Raising a lower bound one Pauli string at a time: 6 electrons in 6 orbitals of propadienone with its C1–C2 bond stretched to 2.05 Å

Propadienone (C₃H₂O, SMILES C=C=C=O, with its heavy atoms numbered from the left), with its C1–C2 bond stretched from 1.31 to 2.05 Å. Bond lengths in Å: C2–C3 1.27; C1–H6 1.08. We keep 6 electrons in 6 localized RHF/6-31G* orbitals, and freeze the other 22. Filled in the mean field: 1 = σ(C1–C2), 2 = σ(C1–H6), 3 = π(C1–C2–C3). Empty: 4 = π*(C1–C2), 5 = σ*(C1–H6), 6 = σ*(C1–C2).

We keep only the states in which each of the orbital pairs (1, 6), (2, 5) and (3, 4) holds one up and one down electron. Each electron is then a qubit, which is 0 in the first orbital of its pair and 1 in the second. Qubits 1, 2 and 3 are the pairs' up electrons, and 4, 5 and 6 their down electrons. Leaving out states can only raise the energy, so a lower bound for these qubits is not one for the whole active space. In Pauli strings, with rounded coefficients in millihartree and without its constant or any very small terms, H is defined as the average of this sum and its image under the exchange of qubits 1 ↔ 4, 2 ↔ 5 and 3 ↔ 6:
153 X1 − 429 Z1 + 59 X2 − 890 Z2 + 99 X3 − 199 Z3 + 61 X1X2 + 2 X1Z2 − 2 Y1Y2 − 8 Z1X2 + 177 X1X3 − 73 X1Z3 − 8 Y1Y3 − 5 Z1X3 + 163 X1X4 + 9 Z1Z4 + 80 X1X5 + 5 X1Z5 − 17 Z1X5 + 222 X1X6 − 87 X1Z6 − 2 Z1X6 + 9 Z1Z6 + 47 X2X3 − 29 X2Z3 + 2 Z2X3 + 153 X2X5 + 40 X2Z5 + 17 Z2Z5 + 73 X2X6 − 45 X2Z6 + 11 Z2X6 − 5 Z2Z6 + 127 X3X6 − 104 X3Z6 + 27 Z3Z6

E₀ is the lowest eigenvalue of this H. Its energy is linear in the moments, the expectation values of Pauli strings. As H is real, we can take the state to be real, so that strings with an odd number of Y's have moment zero. We also average the state over the exchange, so that a string and its image have the same moment. Minimizing ⟨H⟩ over all values of the moments that meet a chosen set of necessary conditions is a semidefinite program, and gives a lower bound (the moment or sum-of-squares hierarchy, or bootstrap).

The conditions that we impose are:
- Box bounds: every moment is within ±1.
- The square O†O has ⟨O†O⟩ ≥ 0 for every real combination O of the operators in a chosen basis, so that their moment matrix ⟨A†B⟩ is positive semidefinite. The basis can hold 1 and any string on one or two qubits, times i if it has an odd number of Y's. Products follow from X² = Y² = Z² = 1, XY = iZ, YZ = iX and ZX = iY. A moment enters the program when it first appears in H or in a condition, so a larger basis can bring new unknowns. So we test a candidate on the known part of its matrix, leaving out the operators whose products with it are new moments.

This H is small enough to diagonalize, so we do that first. To make a trial state, we take the main kets of the exact lowest state, and optimize and round their amplitudes. This trial state, which we don't normalize, gives an upper bound. Its kets give the qubits in order, with Z = 1 on 0 and Z = −1 on 1.
ψ = 100|000000⟩ − 30|001001⟩ − 15|100100⟩ + 13|001000⟩ − 13|001100⟩ + 13|000001⟩ − 13|100001⟩ − 8|010010⟩ + 7|101101⟩ − 4|100000⟩ − 4|000100⟩ − 3|101000⟩ − 3|001010⟩ − 3|010001⟩ + 3|101001⟩ − 3|000101⟩ + 3|001101⟩ + 3|011011⟩ − 2|010100⟩ − 2|100010⟩ − |101100⟩ − |011010⟩ + |110110⟩ + |011110⟩ + |011001⟩ − |100101⟩ − |010011⟩ + |110011⟩ + |001011⟩
Its energy is U ≈ −1573.900, and its correlation energy, counted from its first ket, is 113. By the gap we mean U minus the lower bound, and by a gain or loss a rise or fall of the lower bound. We also use E₀ to judge our progress and decide when to stop.

We start with these operators in the basis:
Basis: 1, X1, Z1, X2, Z2, X3, Z3, X4, Z4, X5, Z5, X6, Z6
The bound is then −2021.

At each step we look for single operators or small groups that would rule out the current minimizer, and shortlist them, mainly by cheap estimates that use ψ. We try each candidate by solving again, and keep the one that raises the bound most per operator. Those that we show or work through are picked afterwards: the winner, and a sample that favours large gains and violations. Choices are made before rounding, and ties or very near ties are broken arbitrarily. Gains, losses and computed bounds follow from the rounded gaps, so a very small gain or loss shows as zero. Moments, matrix entries, weights and other diagnostics are each rounded from unrounded values, so they can disagree in the last digits, or show as zero when small. Numbers are computed in floating point unless they are called proved. Proved bounds are rounded outwards, and the windows between them come from the printed numbers, as do percentages. By the minimizer we mean the optimal moments, taken near their analytic centre if they aren't unique.

The dual solution is a certificate: it writes ⟨H⟩ as the bound plus nonnegative terms, such as weighted squares. A term's slack is its value in ψ, so the slacks add up to the gap and show where the bound, or ψ, falls short. In a tight certificate, an operator's square can therefore have a large weight only if the operator nearly annihilates ψ. A certificate's split into squares isn't unique, so squares that we quote in different places can come from different splits. If a square averages to −v at the minimizer, forcing it up to zero should raise the bound by about kv²/2, where k is its stiffness. A new operator often gains more than that, since it allows other squares too. One extra solve gives the stiffness of every square: 1/k = gᵀ(∇²Φ)⁻¹g, where g is the gradient of that average with respect to the independent moments, and Φ = −μ Σ log det is the interior-point solver's barrier, summed over the blocks and scalar inequalities, at the central path's point with μ = gap/200. These estimates can be a poor guide, so we leave them out of a step's table, or its set of worked examples, if that has an estimate far above the gap.

Step 1. The gap is 447. We try 32 candidates, and show 7.
Terms with most slack, taking at most one from each block: the square of X2 + X5 + 0.8 X1 + 0.8 X4 + … with weight 61 has 155.
The off-diagonal moments that lower the minimizer's energy most, relative to ψ, are ⟨X1X6⟩ = −0.99 (−0.21 in ψ; coefficient 222 in ⟨H⟩, counting every term with this moment), ⟨X2X5⟩ = −1.00 (−0.16 in ψ; coefficient 153 in ⟨H⟩) and ⟨X1X4⟩ = −0.99 (−0.27 in ψ; coefficient 163 in ⟨H⟩).
add | lowest eigenvector of the enlarged matrix | eigenvalue −v | eigenvector's square in ψ | k | kv²/2 | gain
iY1 | 0.8 X1 + 0.5 iY1 − 0.1 X2 + 0.1 X4 + … | −0.55 | 0.16 | 610 | 92 | 181
iX1Y2 | 0.6 Z1 − 0.6 Z2 + 0.6 iX1Y2 + … | −1.0 | 0.38 | 15 | 8 | 40
iY1Z2 | 0.6 X1 − 0.6 X2 + 0.6 iY1Z2 + … | −1.0 | 0.38 | 15 | 8 | 159
iZ1Y2 | 0.6 X1 − 0.6 X2 − 0.6 iZ1Y2 + … | −1.0 | 0.38 | 15 | 8 | 148
iY1X4 | 0.8 Z1 + 0.5 iY1X4 − 0.1 Z5 − 0.1 + … | −0.55 | 0.15 | 1900 | 287 | 96
iZ2Y6 | 0.8 X6 + 0.5 iZ2Y6 + 0.2 X1 − 0.2 X5 + … | −0.53 | 0.18 | 690 | 97 | 89
iY4Z5 | 0.6 X4 − 0.6 X5 + 0.6 iY4Z5 + … | −1.0 | 0.38 | 15 | 8 | 159
We keep iY1. To see why iY1 and X1 go together, note that iY1|000000⟩ = −X1|000000⟩. So this ket of ψ is annihilated by iY1 + X1. Its square averages to 0.16 in ψ, against 1.0 for iY1 alone. The new certificate has iY1 in the square of X1 + 0.86 iY1 + 0.41 X6 + 0.36 X4 + …, with weight 224.

Step 2. The gap is 266.4. We try 30 candidates, and show 10.
Terms with most slack: the square of X5 + 0.98 X2 + 0.28 X1 + 0.24 iY1 + … with weight 82 has 136.
(a) The minimizer has ⟨Y1Y3⟩ = 1 (0.14 in ψ; coefficient −8 in ⟨H⟩) and ⟨Z3⟩ = 0.97. For O = iY3 − 0.7 iY1 + 0.7 X3,
⟨O†O⟩ = 1.98 − 1.4⟨Y1Y3⟩ − 1.4⟨Z3⟩ = 1.98 − 1.40 − 1.36 = −0.78, against 0.70 in ψ.
Adding iY3 would give the enlarged matrix the lowest eigenvalue −0.80, whose eigenvector's square has stiffness 200, which suggests a gain of 64. It gains 84.9.
(b) The minimizer has ⟨Y1Y2⟩ = 1 (0.01 in ψ; coefficient −2 in ⟨H⟩), ⟨Z1⟩ = 0.86, ⟨Z2⟩ = 1.00 and ⟨X1X2⟩ = 0.35. For O = iY2 − 0.9 iY1 + 0.7 X2 − 0.6 X1,
⟨O†O⟩ = 2.66 − 1.8⟨Y1Y2⟩ − 1.4⟨Z2⟩ − 1.08⟨Z1⟩ − 0.84⟨X1X2⟩ = 2.66 − 1.80 − 1.40 − 0.93 − 0.29 = −1.76, against 0.25 in ψ.
Adding iY2 would give eigenvalue −0.80 and stiffness 25, so we expect 8.0. It gains 174.4.
Gains from other candidates: iY4 and iY6 → 84.9; iY5 → 172.5; iZ1Y3 → 43.0; X2X5 → 138.1; iY2X5 → 137.9; iY2Z6 → 83.6; iY3Z5 → 71.6; iZ3Y5 → 83.6.
We keep iY2. Note that iY2|000000⟩ = −X2|000000⟩. So this ket of ψ is annihilated by iY2 + X2. Its square averages to 0.031 in ψ, against 1.0 for iY2 alone. The new certificate has iY2 in the square of X2 + 0.98 iY2 + 0.22 Z2 + 0.19 X5 + …, with weight 399.

Step 3. The gap is 92.0. We try 29 candidates, and show 11.
Terms with most slack: the square of X6 + 0.91 X3 − 0.6 Z6 + 0.86 + … with weight 51 has 49.
(a) The minimizer has ⟨Y1Y3⟩ = 1 (0.14 in ψ; coefficient −8 in ⟨H⟩), ⟨Z1⟩ = 0.89, ⟨Z3⟩ = 0.97 and ⟨X1X3⟩ = 0.24. For O = iY1 − iY3 − 0.7 X3 + 0.6 X1,
⟨O†O⟩ = 2.85 − 2⟨Y1Y3⟩ − 1.2⟨Z1⟩ − 1.4⟨Z3⟩ − 0.84⟨X1X3⟩ = 2.85 − 2.00 − 1.07 − 1.36 − 0.20 = −1.78, against 0.35 in ψ.
Adding iY3 would bring in the new moment ⟨Y2Y3⟩. It gains 71.3.
(b) The minimizer has ⟨X3X6⟩ = −0.90 (−0.48 in ψ; coefficient 127 in ⟨H⟩). For O = X6 + 0.7 X3 + 0.7 iY6,
⟨O†O⟩ = 1.98 + 1.4⟨X3X6⟩ − 1.4⟨Z3⟩ = 1.98 − 1.26 − 1.36 = −0.64, against 0.22 in ψ.
Adding iY6 would bring in the new moments ⟨Y1Y6⟩ and ⟨Y2Y6⟩. It gains 64.6.
Gains from other candidates: iX1Y3 → 9.9; Y1Y3 → 7.7; iZ1Y3 → 38.5; iZ2Y3 → 46.3; iZ2Y4 and iZ2Y6 → 54.1; X2X5 → 1.8; iX3Y6 → 52.2; iY4Z6 → 8.6; iZ4Y6 → 38.0.
We keep iY3. Note that iY3|000000⟩ = −X3|000000⟩. So this ket of ψ is annihilated by iY3 + X3. Its square averages to 0.44 in ψ, against 1.0 for iY3 alone. The new certificate has iY3 in the square of X3 + 0.76 iY3 + 0.64 X6 − 0.07 iY1 + …, with weight 75, and its cross terms with iY3 supply all of the coefficient −8 of ⟨Y1Y3⟩ in ⟨H⟩.

Step 4. The gap is 20.73. We try 30 candidates, and show 12.
Terms with most slack: the square of X3 + 0.83 X1 + 0.81 X6 + 0.89 + … with weight 51 has 9.
(a) The minimizer has ⟨Z3Z6⟩ = 0.04 (0.88 in ψ), ⟨Z3⟩ = 0.72 and ⟨X3X6⟩ = −0.64. For O = Z3 + Z6 − 0.9 X3X6 − 1.7,
⟨O†O⟩ = 5.7 + 2⟨Z3Z6⟩ − 6.8⟨Z3⟩ + 3.06⟨X3X6⟩ = 5.70 + 0.08 − 4.90 − 1.96 = −1.08, against 0.70 in ψ.
Adding X3X6 would bring in 4 new moments, and give eigenvalue −0.20 and stiffness 930, so we expect 19. It gains 8.09.
(b) The minimizer has ⟨Z1Z3⟩ = 0.95 (0.72 in ψ). For O = Z3X6 − 0.8 Z1X6 + 0.6 iY3,
⟨O†O⟩ = 2 − 1.6⟨Z1Z3⟩ + 1.2⟨X3X6⟩ = 2.00 − 1.52 − 0.77 = −0.29, against 0.27 in ψ.
Adding Z1X6 and Z3X6 would bring in 15 new moments, and give eigenvalue −0.19 and stiffness 480, so we expect 8.7. They gain 2.50, and separately they gain 0.37 and 0.12.
Gains from other candidates: X1Z3 and iY1Z3 → 3.40; Z1Z6 → 2.63; Z2Z3 → 0.23; X2X5 → 1.26; X2Z5 → 1.14; Z3Z4 → 2.63; X3Z6 → 7.58; Z3Z6 → 4.66; iZ4Y6 → 2.16; Z5Z6 → 0.23.
We keep X3X6. The new certificate has X3X6 in the square of iY3 − 0.93 Z3 + 0.89 X3X6 + 1.51 + …, with weight 18, and its cross terms with X3X6 supply 48 of the coefficient 127 of ⟨X3X6⟩ in ⟨H⟩.

Step 5. The gap is 12.64. We try 30 candidates, and show 8.
Off the diagonal, the energy is lowered most by ⟨X1X6⟩ = −0.27 (−0.21 in ψ; coefficient 222 in ⟨H⟩), ⟨X1X4⟩ = −0.31 (−0.27 in ψ; coefficient 163 in ⟨H⟩), ⟨X3X6⟩ = −0.511 (−0.483 in ψ; coefficient 127 in ⟨H⟩) and ⟨X2X5⟩ = −0.181 (−0.159 in ψ; coefficient 153 in ⟨H⟩).
add | eigenvector | −v | in ψ | k | kv²/2 | gain
iX1Y4 | 0.7 Z4 − 0.4 Z6 + 0.3 Z3 + 0.2 iX1Y4 + … | −0.055 | 0.074 | 680 | 1.0 | 1.33
X1Z4 | 0.8 X1 + 0.4 iY1 − 0.4 X1Z4 + 0.2 X4 + … | −0.061 | 0.030 | 1500 | 2.8 | 1.16
iY1X4 | 0.7 Z1 − 0.4 Z3 + 0.3 Z6 + 0.2 iY1X4 + … | −0.055 | 0.075 | 650 | 1.0 | 0.46
Z1Z4 | 0.5 Z1Z4 − 0.5 Z1 − 0.5 Z4 + 0.5 + … | −0.17 | 0.092 | 220 | 3.2 | 1.23
X1X6 | 0.4 Z6 + 0.4 Z1 − 0.2 X1X6 − 0.8 + … | −0.032 | 0.038 | 3700 | 1.9 | 1.21
Z1Z6 | 0.5 Z1 − 0.5 Z1Z6 + 0.5 Z6 − 0.5 + … | −0.16 | 0.075 | 170 | 2.2 | 1.34
X3Z4 | 0.7 X3 − 0.4 X3Z4 + 0.4 iY3 − 0.3 + … | −0.047 | 0.049 | 1300 | 1.4 | 1.58
Z5Z6 | 0.5 Z5 + 0.5 Z6 − 0.5 Z5Z6 − 0.5 + … | −0.055 | 0.0040 | 78 | 0.12 | 0.06
We keep X3Z4.

Step 6. The gap is 11.06. We try 29 candidates, and show 8.
Terms with most slack: the square of X1 + 0.83 iY1 + 0.63 X2 + 0.58 iY2 + … with weight 145 has 4.7.
add | eigenvector | −v | in ψ | k | kv²/2 | gain
iY4 | 0.6 iY4 + 0.5 X4 + 0.3 X3Z4 − 0.2 Z6 + … | −0.011 | 0.029 | 3400 | 0.21 | 0.97
iZ1Y3 | 0.5 iY3 + 0.5 X3 + 0.4 X6 − 0.3 iZ1Y3 + … | −0.022 | 0.045 | 1000 | 0.24 | 1.46
X1Z4 | 0.8 X1 + 0.5 iY1 − 0.4 X1Z4 + 0.2 X4 + … | −0.063 | 0.022 | 1200 | 2.4 | 1.40
X1Z4, iY1Z4 | 0.5 X1 − 0.5 X1Z4 + 0.5 iY1 − 0.5 iY1Z4 + … | −0.16 | 0.083 | 150 | 1.9 | 1.73
Z1X4, iZ1Y4 | 0.8 Z1X4 + 0.4 iZ1Y4 − 0.4 X4 + 0.2 iY1 + … | −0.049 | 0.038 | 960 | 1.2 | 1.63
Z1Z4 | 0.5 Z1Z4 − 0.5 Z1 − 0.5 Z4 + 0.5 + … | −0.16 | 0.092 | 160 | 2.0 | 0.93
Z1X6 | 0.5 X2 + 0.5 Z1X6 + 0.4 iY2 + 0.3 X3 + … | −0.065 | 0.030 | 23 | 0.05 | 1.02
X2Z5 | 0.8 X2 + 0.4 iY2 − 0.4 X2Z5 + 0.1 X5 + … | −0.021 | 0.0023 | 12000 | 2.6 | 1.01
We keep iZ1Y3.

Step 7. The gap is 9.60. We try 29 candidates, and show 12.
The minimizer has ⟨Z1Z4⟩ = 0.62 (0.93 in ψ), ⟨Z1⟩ = 0.896 and ⟨X1X4⟩ = −0.31. For O = X1 + 0.5 iY1 − 0.5 X1Z4 + 0.3 X4,
⟨O†O⟩ = 1.59 − 2⟨Z1⟩ + 0.6⟨X1X4⟩ + 0.5⟨Z1Z4⟩ = 1.590 − 1.792 − 0.186 + 0.310 = −0.078, against 0.053 in ψ.
Adding X1Z4 would bring in 9 new moments, and give eigenvalue −0.076 and stiffness 1300, so we expect 3.8. It gains 1.75.
Gains from other candidates: iY4, Z1X4 and iZ1Y4 → 3.39; iY5 → 0.07; iY1Z3 → 0.26; Z1X3 → 0.17; iX1Y4 → 0.65; X1Z4 and iY1Z4 → 1.98; iY1X4, Z1X4 and iZ1Y4 → 2.27; Z1Z4 → 1.29; Z2Z3 → 0.07; iX3Y4 → 0.19; Z3Z4 → 0.21.
We keep X1Z4.

Step 8. The gap is 7.85. We try 29 candidates, and show 6.
Terms with most slack: the square of X1 + 0.84 X2 + 0.83 iY1 + 0.79 iY2 + … with weight 161 has 2.8.
Off the diagonal, the energy is lowered most by ⟨X1X6⟩ = −0.232 (−0.212 in ψ; coefficient 222 in ⟨H⟩), ⟨X3X6⟩ = −0.510 (−0.483 in ψ; coefficient 127 in ⟨H⟩), ⟨X2X5⟩ = −0.181 (−0.159 in ψ; coefficient 153 in ⟨H⟩) and ⟨X1X4⟩ = −0.286 (−0.273 in ψ; coefficient 163 in ⟨H⟩).
add | eigenvector | −v | in ψ | k | kv²/2 | gain
iY5 | 0.6 X5 + 0.5 iY5 + 0.4 X3Z4 + 0.3 X1Z4 + … | −0.13 | 0.045 | 18 | 0.15 | 0.16
Z1X3 | 0.5 Z1X3 + 0.4 iZ1Y3 + 0.4 X6 + 0.3 X3 + … | −0.042 | 0.036 | 250 | 0.22 | 0.56
Z1X4 | 0.6 X2 + 0.5 iY2 + 0.5 Z1X4 − 0.3 X4 + … | −0.086 | 0.020 | 16 | 0.06 | 0.40
Z2Z3 | 0.5 Z2 − 0.5 Z2Z3 + 0.5 Z3 − 0.5 + … | −0.038 | 0.0070 | 100 | 0.07 | 0.06
X2X5 | 0.4 Z2 + 0.4 Z5 − 0.1 X2X5 − 0.8 + … | −0.021 | 0.0024 | 11000 | 2.4 | 1.06
X2Z5 | 0.8 X2 + 0.4 iY2 − 0.4 X2Z5 + 0.1 X5 + … | −0.021 | 0.0024 | 12000 | 2.6 | 1.04
We keep X2X5.

Step 9. The gap is 6.79. We try 29 candidates, and show 6.
add | eigenvector | −v | in ψ | k | kv²/2 | gain
iZ1Y2 | 0.8 iY2 + 0.6 X2 − 0.2 iZ1Y2 + 0.1 X5 + … | −0.0079 | 0.0059 | 1800 | 0.06 | 0.11
Z1Z5 | 0.7 Z1 − 0.6 Z1Z5 + 0.3 X2X5 − 0.2 + … | −0.084 | 0.042 | 14 | 0.05 | 0.06
Z1X6 | 0.6 X2 + 0.5 Z1X6 + 0.5 iY2 − 0.3 X6 + … | −0.12 | 0.037 | 29 | 0.21 | 0.62
iZ2Y5 | 0.6 X5 + 0.5 iZ2Y5 + 0.4 X3Z4 + 0.3 X1Z4 + … | −0.16 | 0.057 | 19 | 0.24 | 0.19
X2X6, iY2X6 | 0.6 X2X6 + 0.5 iY2X6 + 0.5 Z1 − 0.3 + … | −0.10 | 0.052 | 25 | 0.13 | 0.19
Z4X5 | 0.5 Z4X5 − 0.4 X5 + 0.4 X3 + 0.3 X2 + … | −0.31 | 0.077 | 6.4 | 0.31 | 0.21
We keep Z1X6. The new certificate has Z1X6 in the square of X1 + 0.92 iY1 + 0.32 X4 + 0.12 Z1X6 + …, with weight 166, and its cross terms with Z1X6 supply 35 of the coefficient 222 of ⟨X1X6⟩ in ⟨H⟩.

Step 10. The gap is 6.17. We try 29 candidates, and show 10.
add | eigenvector | −v | in ψ | k | kv²/2 | gain
iY4 | 0.6 iY4 + 0.5 X4 + 0.4 X1Z4 − 0.2 Z6 + … | −0.010 | 0.026 | 650 | 0.03 | 0.29
iY1Z2 | 0.8 iY1 + 0.5 X1 − 0.3 iY1Z2 + 0.1 X4 + … | −0.013 | 0.0057 | 700 | 0.06 | 0.07
Z1X3 | 0.5 Z1X3 + 0.5 iZ1Y3 − 0.4 X1Z4 + 0.3 X3 + … | −0.049 | 0.048 | 150 | 0.18 | 0.60
iY1Z4 | 0.5 iY1Z4 + 0.5 X1Z4 − 0.4 iY3 − 0.3 X3 + … | −0.051 | 0.050 | 180 | 0.23 | 0.24
iZ1Y6 | 0.7 Z1X6 + 0.4 iZ1Y6 + 0.4 X3Z4 + 0.2 Z4 + … | −0.050 | 0.041 | 45 | 0.06 | 0.06
Z2Z4 | 0.7 Z4 − 0.6 Z2Z4 + 0.2 X2X5 − 0.3 + … | −0.080 | 0.038 | 14 | 0.04 | 0.05
iX2Y5 | 0.7 X2X5 + 0.5 iX2Y5 + 0.3 Z1 + 0.3 Z4 + … | −0.25 | 0.13 | 1.5 | 0.05 | 0.07
iY2X5 | 0.7 X2X5 + 0.5 iY2X5 + 0.3 Z1 + 0.3 Z4 + … | −0.25 | 0.13 | 1.5 | 0.05 | 0.07
iY3X6 | 0.5 X3X6 + 0.5 iY3X6 − 0.4 X2X5 + 0.3 Z3 + … | −0.14 | 0.18 | 2.2 | 0.02 | 0.23
Z4Z6 | 0.6 X1 − 0.5 Z4Z6 − 0.4 X1Z4 + 0.3 Z4 + … | −0.080 | 0.045 | 22 | 0.07 | 0.09
We keep Z1X3. Note that Z1X3|000000⟩ = −iZ1Y3|000000⟩. So this ket of ψ is annihilated by Z1X3 + iZ1Y3. Its square averages to 0.44 in ψ, against 1.0 for Z1X3 alone. The new certificate has Z1X3 in the square of X1 + 0.99 iY1 − 0.59 iZ1Y3 − 0.54 Z1X3 + …, with weight 22.

Step 11. The gap is 5.57. We try 29 candidates, and show 11.
Terms with most slack: the square of X1 + 0.96 X2 + 0.91 iY2 + 0.81 iY1 + … with weight 112 has 2.4.
(a) The minimizer has ⟨Z1X2X4⟩ = −0.126 (−0.03 in ψ; coefficient 0 in ⟨H⟩), ⟨Z1⟩ = 0.908, ⟨Z2⟩ = 0.9824 and ⟨X1X5⟩ = −0.038. For O = X2 + iY2 + 0.5 Z1X4 − 0.4 X4,
⟨O†O⟩ = 2.41 − 2⟨Z2⟩ + ⟨Z1X2X4⟩ − 0.8⟨X1X5⟩ − 0.4⟨Z1⟩ = 2.4100 − 1.9648 − 0.1260 + 0.0304 − 0.3632 = −0.0136, against 0.067 in ψ.
Adding Z1X4 would bring in the new moment ⟨Y1Y4⟩, and give eigenvalue −0.057 and stiffness 24, so we expect 0.04. It gains 0.31.
(b) The minimizer has ⟨X2X3X5X6⟩ = 0.40 (0.09 in ψ; coefficient 0 in ⟨H⟩). For O = X2X5 + 0.9 iX2Y5 − 0.4 X3X6,
⟨O†O⟩ = 1.97 − 1.8⟨Z2⟩ − 0.8⟨X2X3X5X6⟩ = 1.970 − 1.768 − 0.320 = −0.118, against 0.13 in ψ.
Adding iX2Y5 would bring in 4 new moments, and give eigenvalue −0.22 and stiffness 4.1, so we expect 0.10. It gains 0.11.
Gains from other candidates: X1Z3 → 0.25; Z1X5 → 0.03; Z1X5, X2Z5 and Z3X5 → 0.05; X2Z4 and iY2Z4 → 0.05; iY2X5 → 0.11; X3Z6 → 0.20; Z4X5 → 0.04; X4X6 → 0.13; iY4X6 → 0.09.
We keep Z1X4. The new certificate has Z1X4 in the square of X1 + 0.94 iY1 + 0.27 X6 + 0.11 Z1X4 + …, with weight 98.

Step 12. The gap is 5.26. We try 29 candidates, and show 8.
Off the diagonal, the energy is lowered most by ⟨X1X3⟩ = 0.025 (0.044 in ψ; coefficient 177 in ⟨H⟩), ⟨X3X6⟩ = −0.509 (−0.483 in ψ; coefficient 127 in ⟨H⟩), ⟨X1⟩ = −0.110 (−0.100 in ψ; coefficient 153 in ⟨H⟩) and ⟨X2X5⟩ = −0.167 (−0.159 in ψ; coefficient 153 in ⟨H⟩).
add | eigenvector | −v | in ψ | k | kv²/2 | gain
X1Z3 | 0.7 Z1X3 + 0.4 iY3 − 0.3 iY1 − 0.3 X1Z3 + … | −0.016 | 0.014 | 2100 | 0.27 | 0.48
X1X5 | 0.6 X2 + 0.6 iY2 + 0.3 Z5 − 0.05 X1X5 + … | −0.0023 | 0.0031 | 23000 | 0.06 | 0.10
iY1Z5 | 0.8 iY1 + 0.5 X1 − 0.3 iY1Z5 + 0.1 X4 + … | −0.0080 | 0.0061 | 840 | 0.03 | 0.03
Z1X5, Z3X5, Z4X5 | 0.6 X2 + 0.6 iY2 + 0.3 Z1X5 + 0.3 Z4X5 + … | −0.14 | 0.064 | 3.2 | 0.03 | 0.04
iX2Y5 | 0.6 X2X5 + 0.5 iX2Y5 + 0.3 X3Z4 − 0.3 Z1X3 + … | −0.23 | 0.095 | 3.9 | 0.10 | 0.11
iY2X5 | 0.6 X2X5 + 0.5 iY2X5 + 0.3 X3Z4 − 0.3 Z1X3 + … | −0.23 | 0.094 | 3.9 | 0.10 | 0.11
X3X4 | 0.4 Z1X3 + 0.4 iZ1Y3 − 0.4 Z3 + 0.1 X3X4 + … | −0.010 | 0.0094 | 700 | 0.04 | 0.05
X4X6 | 0.6 X3 + 0.4 iY3 + 0.4 X6 − 0.05 X4X6 + … | −0.0017 | 0.038 | 9500 | 0.01 | 0.04
We keep X1Z3.

Step 13. The gap is 4.78. We try 29 candidates, and show 6.
add | eigenvector | −v | in ψ | k | kv²/2 | gain
X2Z4, iY2Z4 | 0.7 X2Z4 + 0.6 iY2Z4 − 0.3 X2 − 0.3 iY2 + … | −0.061 | 0.019 | 23 | 0.04 | 0.05
iY2X5 | 0.6 X2X5 + 0.5 iY2X5 + 0.2 Z1 + 0.2 X3Z4 + … | −0.20 | 0.089 | 3.8 | 0.08 | 0.12
X3X4 | 0.4 Z3 − 0.4 X3X6 − 0.1 X3X4 − 0.6 + … | −0.013 | 0.011 | 7100 | 0.60 | 0.57
X3Z6 | 0.6 X3 + 0.4 iY3 − 0.3 X3Z6 + 0.3 X6 + … | −0.019 | 0.020 | 4400 | 0.79 | 0.54
Z3X6 | 0.5 X1 − 0.5 Z3X6 + 0.4 iY1 − 0.3 iY3 + … | −0.046 | 0.015 | 220 | 0.23 | 0.35
Z3Z6 | 0.7 X1 + 0.5 iY1 − 0.2 Z3Z6 + 0.2 X4 + … | −0.013 | 0.012 | 180 | 0.02 | 0.09
We keep X3X4.

In tables, O combines the new operators, and perhaps some already in the basis, so that its square has a negative average at the minimizer.

Steps 14 to 21, showing only what we keep:
step | gap | add | O | ⟨O†O⟩ | in ψ | gain
14 | 4.21 | iY1X3 | (no short one found with round coefficients and a sizeable violation) | – | – | 0.34
15 | 3.87 | X3Z6 | (no short one found with round coefficients and a sizeable violation) | – | – | 0.31
16 | 3.56 | iY6 | (no short one found with round coefficients and a sizeable violation) | – | – | 0.33
17 | 3.23 | iY1X6 | (no short one found with round coefficients and a sizeable violation) | – | – | 0.50
18 | 2.729 | iY1Z6 | (no short one found with round coefficients and a sizeable violation) | – | – | 0.310
19 | 2.419 | iZ1Y4 | Z1X4 + iZ1Y4 − 0.6 iY6 + 0.4 iY1 − 0.4 X6 + 0.2 Z1 | −0.043 | 0.029 | 0.247
20 | 2.172 | iY3X6 | Z6 + iY3X6 + 0.7 X3X6 − 0.6 X2X5 − 0.5 Z1 | −0.30 | 0.41 | 0.179
21 | 1.993 | iY4 | (no short one found with round coefficients and a sizeable violation) | – | – | 0.197

With 21 operators added, the bound is −1575.696 and the gap is 1.796. We stop here, because little is left to gain in this way.

Putting every allowed operator into the basis would leave a gap of 1.339.

To see which of the first 18 choices still matter, we take each out of the final basis in turn:
operators | gain when added | loss if removed now
iY1 | 181 | 2.30
iY2 | 174.4 | 23.56
iY3 | 71.3 | 0.059
X3X6 | 8.09 | 0.126
X3Z4 | 1.58 | 0.023
iZ1Y3 | 1.46 | 0.023
X1Z4 | 1.75 | 0.037
X2X5 | 1.06 | 1.025
Z1X6 | 0.62 | 0.047
Z1X3 | 0.60 | 0.038
Z1X4 | 0.31 | 0.076
X1Z3 | 0.48 | 0.017
X3X4 | 0.57 | 0.008
iY1X3 | 0.34 | 0.119
X3Z6 | 0.31 | 0.018
iY6 | 0.33 | 0.204
iY1X6 | 0.50 | 0.196
iY1Z6 | 0.310 | 0.174

The sum-of-squares certificate for the conditions that we chose, rounded to rational numbers and verified in exact arithmetic, proves E₀ ≥ −1575.696. These are some of its main squares:
weight | operator | slack
416 | X2 + 0.98 iY2 + 0.17 X5 + 0.08 Z2 + … | 0.92
136 | iY4 + 0.75 X4 + 0.69 X1 + 0.36 iY1 + … | 0.35
62 | X6 + 0.74 iY6 + 0.7 X1 + 0.6 X3 + … | 0.23
30 | iY1 + 0.76 X1 − 0.45 iZ1Y4 − 0.29 iY6 + … | 0.10
10 | Z5 + 0.77 Z2 − 0.3 X2X5 − 1.87 + … | 0.11
3.7 | Z1X3 + 0.58 Z1X4 + 0.54 Z3 − 0.49 X1Z3 + … | 0.01
Note that X2|000000⟩ = −iY2|000000⟩. So this ket of ψ is annihilated by X2 + iY2. Its square averages to 0.031 in ψ, against 1.0 for X2 alone.

With the trial state, we have proved −1575.696 ≤ E₀ ≤ −1573.900, a window of 1.796, or 1.6% of ψ's correlation energy. Our earlier diagonalization gave E₀ ≈ −1575.239, so the lower bound is off by 0.457 and the upper by 1.339.